The one-dimensional soft-Coulomb model of [H–He–He–H–H]³⁺

Four electrons on a continuous line repel by w(r) = 1/√(r² + 1), in atomic units. Fixed nuclei of charges 1, 2, 2, 1 and 1 at x = −6, −3, 1, 4 and 6 attract each with v(x) = −1/√((x + 6)² + 1) − 2/√((x + 3)² + 1) − 2/√((x − 1)² + 1) − 1/√((x − 4)² + 1) − 1/√((x − 6)² + 1). E is the lowest singlet, and E′ the lowest triplet. Nuclear repulsion is not included.

Bounds, including those on v, orbital energies and Onsager's cost, are rounded outwards (lower ones down, upper ones up). Gaps and the percentage recovered come from the printed numbers.

Cutting the line at ±12 with Neumann conditions can only lower E, and v ≥ −0.659 outside. With one, two, three or four electrons out there, their repulsion dropped and the rest bounded as below, the energy is at least −6.816 − 0.659 = −7.475, −5.012 − 2 × 0.659 = −6.330, −2.690 − 3 × 0.659 = −4.667 or −4 × 0.659 = −2.636. So a lower bound for |x| < 12 holds on the whole line, up to −7.475.

At the nuclei, v(−6) = −1 − 2/√10 − 2/√50 − 1/√101 − 1/√145 = −2.098, v(−3) = −1/√10 − 2 − 2/√17 − 1/√50 − 1/√82 = −3.053, v(1) = −1/√50 − 2/√17 − 2 − 1/√10 − 1/√26 = −3.139, v(4) = −1/√101 − 2/√50 − 2/√10 − 1 − 1/√5 = −2.462 and v(6) = −1/√145 − 2/√82 − 2/√26 − 1/√5 − 1 = −2.143. Inside the cuts, orbitals 1 to 6 have energies of at least −2.690, −2.570, −2.214, −2.010, −1.829, −1.631. Dropping w gives E ≥ −2 × 2.690 − 2 × 2.570 = −10.520.

Onsager: w is positive definite, so the four electrons with countercharges 0.4, 1.2, 1.2, 0.6 and 0.3 at −6, −3, 1, 4 and 6 have energy ≥ 0, self-terms included. In place of their repulsion, v becomes −0.6/√((x + 6)² + 1) − 0.8/√((x + 3)² + 1) − 0.8/√((x − 1)² + 1) − 0.4/√((x − 4)² + 1) − 0.7/√((x − 6)² + 1), at a cost of ½(4 + 0.4² + 1.2² + 1.2² + 0.6² + 0.3²)w(0) + 0.18w(2) + 1.2w(3) + 1.44w(4) + 0.36w(5) + 1.2w(7) + 0.36w(9) + 0.24w(10) + 0.12w(12) ≤ 4.869. The new levels inside the cuts give E ≥ −2 × 1.138 − 2 × 1.061 − 4.869 = −9.267, recovering 56% of w's effect (about 2.23).

A preliminary trial state gives E ≤ −8.27. Bazley's inequality w ≥ P[P(w + c)⁻¹P]⁻¹P − c holds for any projection P and shift c > 0. If P keeps the orbital products with energy under the cutoff −8.27 + 6c, all others stay at or above −8.27, and a finite matrix gives the bound. Projected singly, the pairs in the orbitals (1,1,2,2), even or odd under exchange, would trade means for harmonic means:
pair | number | ⟨w⟩ | 1/⟨1/(w + 0.02)⟩ − 0.02
(1,1) even | 1 | 0.628 | 0.495
(1,2) odd | 3 | 0.376 − 0.107 ≈ 0.269 | 0.244
(1,2) even | 1 | 0.376 + 0.107 ≈ 0.483 | 0.349
(2,2) even | 1 | 0.617 | 0.444
First order is about −10.520 + 0.628 + 3 × 0.269 + 0.483 + 0.617 ≈ −7.985. The cutoff −8.15 keeps 146 singlets and gives −8.297. The best trial state's main configurations in the first eight orbitals have these uncertified weights.
orbitals | energy | in that matrix's lowest state | in the best trial state
(1,1,2,2) | −2 × 2.690 − 2 × 2.570 = −10.520 | 0.3249 | 0.3165
(1,2,2,3) | −2.690 − 2 × 2.570 − 2.214 = −10.044 | 0.3118 | 0.3083
(1,1,2,3) | −2 × 2.690 − 2.570 − 2.214 = −10.164 | 0.1261 | 0.1275
(1,1,2,4) | −2 × 2.690 − 2.570 − 2.010 = −9.960 | 0.1022 | 0.1027
(1,2,2,5) | −2.690 − 2 × 2.570 − 1.829 = −9.659 | 0.0278 | 0.0278
(1,2,2,4) | −2.690 − 2 × 2.570 − 2.010 = −9.840 | 0.0222 | 0.0222
(1,1,2,6) | −2 × 2.690 − 2.570 − 1.631 = −9.581 | 0.0161 | 0.0171
all others | – | 0.0689 | 0.0779

Rayleigh–Ritz with walls at ±12 gives upper bounds, and gaps are relative to w's effect, 2.23.
c | cutoff | Neumann states | lower | upper | gap | time
0.02 | −8.15 | 146 | −8.297 | −8.282 | 0.67% | 0.25 s
0.15 | −7.37 | 380 | −8.2897 | −8.2844 | 0.24% | 0.41 s
0.3 | −6.47 | 942 | −8.2873 | −8.2851 | 0.099% | 1.5 s
At the fixed cutoff −7.37, c = 0.0075 gives −8.2915, c = 0.075 gives −8.2904, c = 0.15 gives −8.2897 and c = 0.165 gives only the omitted states' −7.37 − 6 × 0.165 = −8.36. Altogether −8.2873 ≤ E ≤ −8.2851.

The same method encloses the other state.
state | bound without w (inside the cuts) | main orbitals and weight | lower | upper | minus E
lowest triplet | −10.164 | (1,2,2,3), 34% | −8.2325 | −8.2302 | [0.0526, 0.0571]

Moving the five nuclei gives:
spacings | nuclear repulsion | that plus E | E′ − E
2, 3, 2, 1 | 5.7720 | [−4.1060, −4.1033] | [0.2000, 0.2055]
2.5, 3.5, 2.5, 1.5 | 4.7625 | [−4.2110, −4.2087] | [0.1031, 0.1096]
3, 4, 3, 2 | 4.043597 | [−4.2438, −4.2415] | [0.0526, 0.0571]
3.5, 4.5, 3.5, 2.5 | 3.5104 | [−4.2508, −4.2452] | [0.0247, 0.0360]
4.5, 5.5, 4.5, 3.5 | 2.7761 | [−4.2422, −4.2321] | [0.0032, 0.0233]
So along this path the total has a local minimum between (3, 4, 3, 2) and (4.5, 5.5, 4.5, 3.5).